Squares of spin sums for a Heisenberg magnet on a graph of seven sites and eleven bonds

Site i has spin sᵢ and spin vector Sᵢ (ħ = 1). Enclose the lowest eigenvalue E₀ of
  (a) H = S₁·S₂ + S₁·S₃ + S₂·S₃ + 4S₂·S₄ + 4S₃·S₅ + S₃·S₆ + S₄·S₅ + S₄·S₆ + S₄·S₇ + S₅·S₆ + 3S₆·S₇, with all spins 7/2
  (b) H = S₁·S₂ + 2S₁·S₃ + 3S₂·S₃ + 3S₂·S₄ + 3S₃·S₅ + S₃·S₆ + S₄·S₅ + 3S₄·S₆ + 3S₄·S₇ + S₅·S₆ + 3S₆·S₇, with spin 5/2 on sites 1, 2, 6 and 7; 3/2 on sites 3, 4 and 5

Bounds are rounded outwards (lower ones down, upper ones up). Percentages come from the rounded numbers as printed, and those for product states are rounded up.

(a) Each Sᵢ² is a number, so any diagonal may be added to the matrix of couplings. The diagonal (2/3, 5, 16/3, 16/3, 14/3, 3, 10/3) makes it positive semidefinite:
  2H + (2/3)S₁² + 5S₂² + (16/3)S₃² + (16/3)S₄² + (14/3)S₅² + 3S₆² + (10/3)S₇² = (1/6)(2S₁ + 3S₂ + 3S₃)² + (1/14)(7S₂ − S₃ + 8S₄)² + (1/30)(3S₄ + 9S₆ + 10S₇)² + (1/30)(10S₃ + S₄ + 10S₅ + 3S₆)² + (1/3)(S₃ + S₄ + 2S₅)² + (2/21)(S₃ − S₄)².
So E₀ ≥ −[(2/3)·(63/4) + 5·(63/4) + (16/3)·(63/4) + (16/3)·(63/4) + (14/3)·(63/4) + 3·(63/4) + (10/3)·(63/4)]/2 = −861/4 = −215.25. Not every square can vanish:
  (2S₁ + 3S₂ + 3S₃)² ≥ 9. With A = S₁ and B = S₂ + S₃ it equals 6(A + B)² − 2A² + 3B², which is least when A + B, A and B have the spins 3/2, 7/2 and 2.
  (S₃ + S₄ + 2S₅)² ≥ 7. With A = S₃ + S₄ and B = S₅ it equals 2(A + B)² − A² + 2B², which is least when the spins are 5/2, 6 and 7/2.
  (S₃ − S₄)² ≥ 7. With A = S₃ and B = S₄ it equals −(A + B)² + 2A² + 2B², which is least when the spins are 7, 7/2 and 7/2.
This adds [(1/6)·9 + (1/3)·7 + (2/21)·7]/2, and E₀ ≥ −213.

For an upper bound, take coherent spins in a plane, with sites 1 to 7 at 0°, 240°, 90°, 60°, 240°, 330°, 180°. Each bond gives its coupling times sᵢsⱼ times a cosine. Leaving out any zeros, ⟨H⟩ = (49/4)·(−1/2) + (49/4)·(−√3/2) + 49·(−1) + 49·(−√3/2) + (49/4)·(−1/2) + (49/4)·(−1) + (49/4)·(−1/2) + (147/4)·(−√3/2) = −637/8 − 49√3 ≤ −164.4954. For classical vectors of lengths sᵢ the same identity gives H ≥ −2009/12, so no product state is more than 1.8% deeper.

To do better, take the state with
  S₂ + S₅ (spin 7) and S₃ + S₄ (spin 7) coupled to spin 0, with scalar product −56
  the singlet S₆·S₇ = −63/4
  S₁ᶻ = 7/2
In a group of sites at its largest spin p, Sᵢ acts as sᵢ/p times the group's spin, and an inner bond gives sᵢsⱼ. A bond between separate factors of the state gives ⟨Sᵢᶻ⟩⟨Sⱼᶻ⟩. This gives ⟨H⟩ = −14 + 4·(−14) + 4·(−14) − 14 + 3·(−63/4) = −749/4 = −187.25.

Hence −213 ≤ E₀ ≤ −187.25, a gap of 14% of the trial energy's depth below the spectrum's mean (at 0).

(b) The diagonal (1, 7/2, 10, 17/2, 3, 3, 7/2) makes the couplings positive semidefinite:
  2H + S₁² + (7/2)S₂² + 10S₃² + (17/2)S₄² + 3S₅² + 3S₆² + (7/2)S₇² = (S₁ + S₂ + 2S₃)² + (1/10)(5S₂ + 2S₃ + 6S₄)² + (1/14)(6S₄ + 6S₆ + 7S₇)² + (1/3)(3S₃ + S₄ + 3S₅ + S₆)² + (2/21)(S₄ + S₆)² + (1/65)(13S₃ − 11S₄)² + (1/26)S₄².
So E₀ ≥ −[35/4 + (7/2)·(35/4) + 10·(15/4) + (17/2)·(15/4) + 3·(15/4) + 3·(35/4) + (7/2)·(35/4)]/2 = −1415/16 = −88.4375. Also
  (S₁ + S₂ + 2S₃)² ≥ 3. With A = S₁ + S₂ and B = S₃ it equals 2(A + B)² − A² + 2B², which is least when the spins are 1/2, 2 and 3/2.
  (6S₄ + 6S₆ + 7S₇)² ≥ 83/4. With A = S₄ + S₆ and B = S₇ it equals 42(A + B)² − 6A² + 7B², which is least when the spins are 1/2, 3 and 5/2.
  (3S₃ + S₄ + 3S₅ + S₆)² ≥ 2. With A = S₃ + S₅ and B = S₄ + S₆ it equals 3(A + B)² + 6A² − 2B², which is least when the spins are 1, 0 and 1.
  (S₄ + S₆)² ≥ 2, as its spin is at least 1.
  (13S₃ − 11S₄)² ≥ 444. With A = S₃ and B = S₄ it equals −143(A + B)² + 312A² + 264B², which is least when the spins are 3, 3/2 and 3/2.
  S₄² ≥ 15/4, as its spin is at least 3/2.
This adds [3 + (1/14)·(83/4) + (1/3)·2 + (2/21)·2 + (1/65)·444 + (1/26)·(15/4)]/2, and E₀ ≥ −82.2804.

For an upper bound, take coherent spins in a plane, with sites 1 to 7 at 0°, 270°, 120°, 90°, 270°, 0°, 210°. Then ⟨H⟩ = (15/2)·(−1/2) + (45/4)·(−√3/2) + (45/4)·(−1) + (27/4)·(−√3/2) + (15/4)·(−1/2) + (9/4)·(−1) + (45/4)·(−1/2) + (75/4)·(−√3/2) = −99/4 − 147√3/8 ≤ −56.5764. For classical vectors the same identity gives H ≥ −937/16, so no product state is more than 3.6% deeper.

To do better, take the state with
  S₂ + S₅ (spin 4) and S₃ + S₄ (spin 3) coupled to spin 1 down, with scalar product −15 and ⟨S₂ᶻ⟩ = −25/16, ⟨S₃ᶻ⟩ = ⟨S₄ᶻ⟩ = 3/4, ⟨S₅ᶻ⟩ = −15/16
  the singlet S₆·S₇ = −35/4
  S₁ᶻ = 5/2
The moments follow from a rule: if spins p and q are coupled to total spin S with Sᶻ = S, the first has the mean z component [S(S+1) + p(p+1) − q(q+1)]/(2S + 2). This gives ⟨H⟩ = (5/2)·(−25/16) + 2·(5/2)·(3/4) + 3·(−75/16) + 3·(−75/16) + 3·(−45/16) − 45/16 + 3·(−35/4) = −2105/32 ≤ −65.7812.

Hence −82.2804 ≤ E₀ ≤ −65.7812, a gap of 25% of the trial energy's depth below the spectrum's mean (at 0).